Sums of squares for a spin-½ chain of period two with XIZ, ZZZ, YY and X terms

Each cell n ∈ ℤ has two spins ½, with Pauli matrices (Xₙ, Yₙ, Zₙ) and (X′ₙ, Y′ₙ, Z′ₙ), and

H = Σₙ [X′ₙZ′ₙ₊₁ + 0.25 Z′ₙZₙ₊₁Z′ₙ₊₁ − Y′ₙYₙ₊₁ + 1.5 X′ₙ].

Bound the ground-state energy per cell, e, by writing H as a constant plus squares.

Bounds are rounded outwards (lower ones down, upper ones up). Gaps come from the printed numbers.

Term by term, e ≥ −3.75. Anticommuting terms do better: (X′₁Z′₂ + 0.25Z′₁Z₂Z′₂ − Y′₂Y₃ + 1.5X′₂)² = 4.3125, so e ≥ −√4.3125 ≥ −2.077.

A square A†A has a nonnegative mean, and a Pauli string's lies in [−1, 1]. Write ≃ for equality once summed over translates.
A = 8 + 6X′₂ − 4Y′₂Y₃ + 4X′₁Z′₂ + Z′₁Z₂Z′₂ has A†A = 133 + 96X′₂ − 64Y′₂Y₃ + 64X′₁Z′₂ + 16Z′₁Z₂Z′₂ ≃ 133 + 96X′₁ − 64Y′₁Y₂ + 64X′₁Z′₂ + 16Z′₁Z₂Z′₂.
The summand of H is then ≃ 0.015625 A†A − 2.078125, so e ≥ −2.078125. That does no better than the anticommuting sets.

Matrix-product states of bond dimension χ give e ≤ −2.04601 (χ = 2) and −2.04665 (χ = 4 to 32). The best product state found has −1.97145, which puts the correlation energy at about 0.07520. Gaps to −2.04665 below are fractions of that.

A semidefinite program finds the best squares built from all strings, of limited length, in a window of sites (ordered 1, 1′, 2, …), with leftover terms of H bounded by their size:

most factors | most sites spanned | window | strings | e ≥ | gap | time
1 | 1 | 4 | 13 | −2.647 | 798% | 0.02 s
1 | 1 | 12 | 37 | −2.382 | 446% | 0.03 s
2 | 2 | 4 | 40 | −2.192 | 193% | 0.04 s
2 | 2 | 10 | 112 | −2.0504 | 5.0% | 0.7 s
2 | 3 | 6 | 100 | −2.0477 | 1.4% | 0.4 s
3 | 3 | 4 | 112 | −2.131 | 112% | 0.2 s
3 | 3 | 6 | 208 | −2.04704 | 0.52% | 4 s
2 | 3 | 10 | 184 | −2.04691 | 0.35% | 6 s

So −2.04691 ≤ e ≤ −2.04665. The lower bound comes from the row (2, 3, 10), by a separate certificate that is not printed. The row (2, 3, 6) falls from −2.0477 to −2.0531 when the squares may not use Z′ₙ anywhere, −2.0495 without X′ₙYₙ₊₁, −2.0494 without X′ₙ, −2.0492 without Y′ₙZ′ₙ₊₁, −2.0490 without Y′ₙ, −2.0486 without Z′ₙZₙ₊₁, −2.0481 without Yₙ and −2.0478 without the identity. Other strings, which it uses no more than these, were not tested.

uncertified mean | best row's optimum | trial state
X′ₙZ′ₙ₊₁ | −0.385 | −0.384
Z′ₙZₙ₊₁Z′ₙ₊₁ | −0.198 | −0.198
Y′ₙYₙ₊₁ | 0.462 | 0.462
X′ₙ | −0.767 | −0.767